Is there a gap in a qubit chain with the moves 001 ↔ 010 and 011 ↔ 110?

Each site of an infinite chain has the states |0⟩, |1⟩, and H = Σhᵢ, where hᵢ acts on 3 consecutive sites as P₁ + P₂ + 2P₃, with orthogonal projectors on
P₁: 3|001⟩ − |010⟩
P₂: 3|011⟩ − |110⟩
P₃: |111⟩
Bound Δ, the infimum of the positive spectrum over all finite defects and domain walls between zero-energy states.

All bounds are rounded outwards (lower ones down, upper ones up). The percentage width comes from the printed bounds, as does the percentage after “at least”, which is rounded down.

The moves conserve the count N(1). Up to period 3, the repeating pattern on which no term acts is 0.

Upper bounds. H maps a finite defect in such patterns only to other shapes and positions of it, and any positive level among these is at least Δ (z is the Bloch phase per step, tried at ±1). A search of hundreds of defects for low levels gave this example:
- …000 1 000… only hops, in steps of 1. On it 10H = 10 − 3z − 3z⁻¹. At z = 1 this is 2/5.

On 4 sites, h₁+h₂ splits the strings on which it acts into connected classes:
0001 0010 0100: [[9,−3,0], [−3,10,−3], [0,−3,1]]/10, eigenvalues 0, 7/10, 13/10
0011 0101 0110 1100: [[18,−3,−3,0], [−3,1,0,0], [−3,0,10,−3], [0,0,−3,1]]/10, characteristic polynomial x(x − 1)(10x² − 20x + 1), eigenvalues 0, (10 − 3√10)/10, 1, (10 + 3√10)/10
0111 1101: [[29,−3], [−3,1]]/10, characteristic polynomial 5x² − 15x + 1, eigenvalues (15 − √205)/10, (15 + √205)/10
1001 1010: [[9,−3], [−3,1]]/10, eigenvalues 0, 1
1011 1110: [[9,−3], [−3,21]]/10, characteristic polynomial 5x² − 15x + 9, eigenvalues (15 − 3√5)/10, (15 + 3√5)/10
1111: 4

On 5 sites, h₁+h₂+h₃ has these classes:
00001 00010 00100 01000: [[9,−3,0,0], [−3,10,−3,0], [0,−3,10,−3], [0,0,−3,1]]/10, characteristic polynomial x(x − 1)(50x² − 100x + 41), eigenvalues 0, (10 − 3√2)/10, 1, (10 + 3√2)/10
00011 00101 00110 01001 01010 01100 11000: [[18,−3,−3,0,0,0,0], [−3,10,0,−3,0,0,0], [−3,0,19,0,−3,−3,0], [0,−3,0,10,−3,0,0], [0,0,−3,−3,2,0,0], [0,0,−3,0,0,10,−3], [0,0,0,0,0,−3,1]]/10, eigenvalues 0.000201, 0.0460, 0.718, 0.993, …
00111 01011 01101 01110 11001 11010: [[38,−3,−3,0,0,0], [−3,10,0,−3,0,0], [−3,0,10,0,−3,0], [0,−3,0,30,0,−3], [0,0,−3,0,10,−3], [0,0,0,−3,−3,2]]/10, eigenvalues 0.0610, 0.748, 0.926, 1.33, …
01111 11011 11110: [[49,−3,0], [−3,10,−3], [0,−3,41]]/10, characteristic polynomial 100x³ − 1000x² + 2891x − 1928, eigenvalues 0.949, 4.13, 4.92
10001 10010 10100: [[9,−3,0], [−3,10,−3], [0,−3,1]]/10, eigenvalues 0, 7/10, 13/10
10011 10101 10110 11100: [[18,−3,−3,0], [−3,1,0,0], [−3,0,10,−3], [0,0,−3,21]]/10, characteristic polynomial 500x⁴ − 2500x³ + 3950x² − 1950x + 81, eigenvalues 0.0456, 0.845, 1.91, 2.20
10111 11101: [[29,−3], [−3,21]]/10, eigenvalues 2, 3
11111: 6

Lower bounds. Let εₘ be the least nonzero level of m consecutive terms with open ends. Terms more than 2 apart commute, so their products are ≥ 0, and ‖h‖ ≤ 2. Squaring the block and adding its translates, as Knabe did, then gives Δ ≥ (mεₘ − 2² × 2)/(m − 2), which no length below makes positive. More flexibly, a semidefinite program makes Σᵢⱼhᵢhⱼ/(m − |i − j|) − γΣhᵢ/m + Y⊗1 − 1⊗Y ≥ 0 on the block, where Y acts on the excited states of m − 1 terms, within each class of strings that they connect. Over all translates Y cancels and only distant products are missing, so H² ≥ γH and Δ ≥ γ.
m | largest matrix | εₘ ≥ | in the class of | unknowns in Y | γ | seconds
3 | 7 | 0.000201 | 00011 | 17 | fails (≈ −0.29) | 0.02
4 | 13 | 0.000216 | 000011 | 78 | 0.106 | 0.07
5 | 24 | 0.000217 | 0000011 | 280 | 0.198 | 0.1
6 | 46 | 0.000217 | 00000011 | 1011 | 0.241 | 0.6
7 | 86 | 0.000217 | 000000011 | 3709 | 0.301 | 13
8 | 166 | 0.000217 | 0000000011 | – | not run | 0.09
9 | 314 | 0.000217 | 00000000011 | – | not run | 0.3

What mattered at m = 6. Each version of that inequality is limited by a worst block state (uncertified), whose products at distance 0, 1, … add up to about the best γ, in units of its energy. With Y = 0 it has 25, 33, 39, 3, <1, ≈0% of its energy on successive terms, whereas Y forces equal shares.
version | % of its energy in the leading parts of h | products by distance | γ
Y = 0 | P₁: 56, P₂: 44 | 1.000, −1.018, −0.205, 0.002, ≈0, ≈0 | none
no products beyond distance 2 | P₂: 51, P₁: 48, P₃: 1 | 1.0091, −0.7887, −0.1699 | 0.0504
full | P₂: 54, P₁: 45, P₃: 1 | 1.015, −0.845, −0.057, 0.055, 0.046, 0.028 | 0.241

So 0.301 ≤ Δ ≤ 2/5, a width of 25% of the upper bound. The level ε₉ ≤ 0.000218, with 5, 41, 50, 4, <1, ≈0, ≈0, ≈0, ≈0% of its energy on successive terms, lies at least 99% below Δ: the ends put it inside the bulk gap.